A particle in a wavy disc with the harmonics 4 and 5

A hard wall follows (ρ cos t, ρ sin t), with ρ = 1 + 0.1 cos 4t + 0.05 cos 5t. Bound the lowest eigenvalue λ of the continuum −∇² inside.

Bounds, including those on the sums u and v, are rounded outwards (lower ones down, upper ones up). Percentages come from the printed bounds.

The area is 1.00625π, so Faber–Krahn gives λ ≥ 5.747. In polar coordinates, these two sums solve −∇²ψ = k²ψ exactly, for k = 2.4 and 2.53:

u = J₀(2.4r) − 0.03 J₁(2.4r) cos θ − 0.06 J₃(2.4r) cos 3θ + 1.9 J₄(2.4r) cos 4θ + 3.5 J₅(2.4r) cos 5θ − 2.2 J₆(2.4r) cos 6θ − 2.1 J₇(2.4r) cos 7θ − 190 J₈(2.4r) cos 8θ
v = J₀(2.53r) − 0.08 J₁(2.53r) cos θ + 0.04 J₃(2.53r) cos 3θ + 1.7 J₄(2.53r) cos 4θ + 2.4 J₅(2.53r) cos 5θ − 1.6 J₆(2.53r) cos 6θ + 1.5 J₇(2.53r) cos 7θ − 110 J₈(2.53r) cos 8θ

Along the part of the wall that symmetry doesn't repeat, with each term rounded to three decimals and left out if that gives zero:

t | r | u on the wall | v on the wall
0° | 1.150 | −0.168 − 0.013 − 0.016 + 0.194 + 0.105 − 0.016 − 0.003 − 0.050 = 0.033 | −0.228 − 0.030 + 0.012 + 0.204 + 0.091 − 0.015 + 0.003 − 0.043 = −0.006
15° | 1.063 | −0.073 − 0.014 − 0.010 + 0.075 + 0.019 + 0.014 = 0.011 | −0.138 − 0.034 + 0.007 + 0.080 + 0.017 + 0.012 = −0.056
30° | 0.907 | 0.124 − 0.015 − 0.044 − 0.032 + 0.004 + 0.001 + 0.004 = 0.042 | 0.059 − 0.037 − 0.047 − 0.028 + 0.004 − 0.001 + 0.004 = −0.046
45° | 0.865 | 0.181 − 0.012 + 0.006 − 0.074 − 0.021 − 0.006 = 0.074 | 0.117 − 0.032 − 0.005 − 0.079 − 0.018 − 0.005 = −0.022
60° | 0.975 | 0.034 − 0.008 + 0.011 − 0.056 + 0.025 − 0.006 − 0.001 + 0.007 = 0.006 | −0.032 − 0.020 − 0.008 − 0.060 + 0.022 − 0.006 + 0.001 + 0.006 = −0.097
75° | 1.098 | −0.114 − 0.004 + 0.010 + 0.083 + 0.083 + 0.002 + 0.018 = 0.078 | −0.176 − 0.009 − 0.008 + 0.089 + 0.072 − 0.002 + 0.015 = −0.019
90° | 1.100 | −0.115 + 0.168 + 0.013 − 0.036 = 0.030 | −0.178 + 0.178 + 0.012 − 0.031 = −0.019
105° | 1.002 | 0.004 − 0.008 + 0.061 − 0.055 − 0.001 + 0.009 = 0.010 | −0.065 + 0.010 + 0.006 + 0.066 − 0.048 + 0.001 + 0.008 = −0.022
120° | 0.925 | 0.099 + 0.008 − 0.010 − 0.047 − 0.020 − 0.005 + 0.005 = 0.030 | 0.034 + 0.021 + 0.007 − 0.050 − 0.017 − 0.005 + 0.004 = −0.006
135° | 0.935 | 0.086 + 0.012 − 0.007 − 0.097 + 0.030 + 0.001 − 0.010 = 0.015 | 0.020 + 0.030 + 0.005 − 0.104 + 0.026 − 0.001 − 0.009 = −0.033
150° | 0.993 | 0.011 + 0.014 − 0.060 + 0.048 + 0.007 − 0.001 + 0.008 = 0.027 | −0.055 + 0.034 − 0.064 + 0.041 + 0.007 + 0.001 + 0.007 = −0.029
165° | 1.037 | −0.043 + 0.014 + 0.009 + 0.069 − 0.017 + 0.011 = 0.043 | −0.108 + 0.036 − 0.007 + 0.074 − 0.015 + 0.010 = −0.010
180° | 1.050 | −0.058 + 0.015 + 0.013 + 0.144 − 0.071 − 0.010 + 0.002 − 0.025 = 0.010 | −0.123 + 0.036 − 0.010 + 0.153 − 0.061 − 0.009 − 0.002 − 0.022 = −0.038

A fine grid with a bound on the second derivative proves u ≥ 0.0048 and v ≤ −0.0028 on the whole wall. As v(0) = 1, a nodal domain of v lies inside, so λ ≤ 2.53² = 6.4009. If u were negative somewhere inside, that nodal domain would have the level 2.4², and so by Faber–Krahn an area of at least 1.004π. For r ≤ 0.1, |Jₘ(x)| ≤ (x/2)ᵐ/m! gives u ≥ J₀(0.24) − 0.004 > 0. The remaining area 0.99625π is too small. So u is positive, and by Barta λ ≥ 2.4² = 5.76. Linear programs for the coefficients, which must leave a margin for the gaps in the grid, give:

highest order | lower | upper | gap/upper | time
0 | 4.37 | 7.85 | 44% | 0.2 s
1 | 4.69 | 7.26 | 35% | 0.3 s
2 | 4.72 | 7.22 | 35% | 0.3 s
4 | 5.44 | 6.66 | 18% | 0.3 s
7 | 5.79 | 6.36 | 9.0% | 0.5 s
11 | 5.95 | 6.20 | 4.0% | 0.7 s
17 | 6.030 | 6.122 | 1.5% | 1.2 s

The best lower bound, 6.030, beats Faber–Krahn by 4.9%.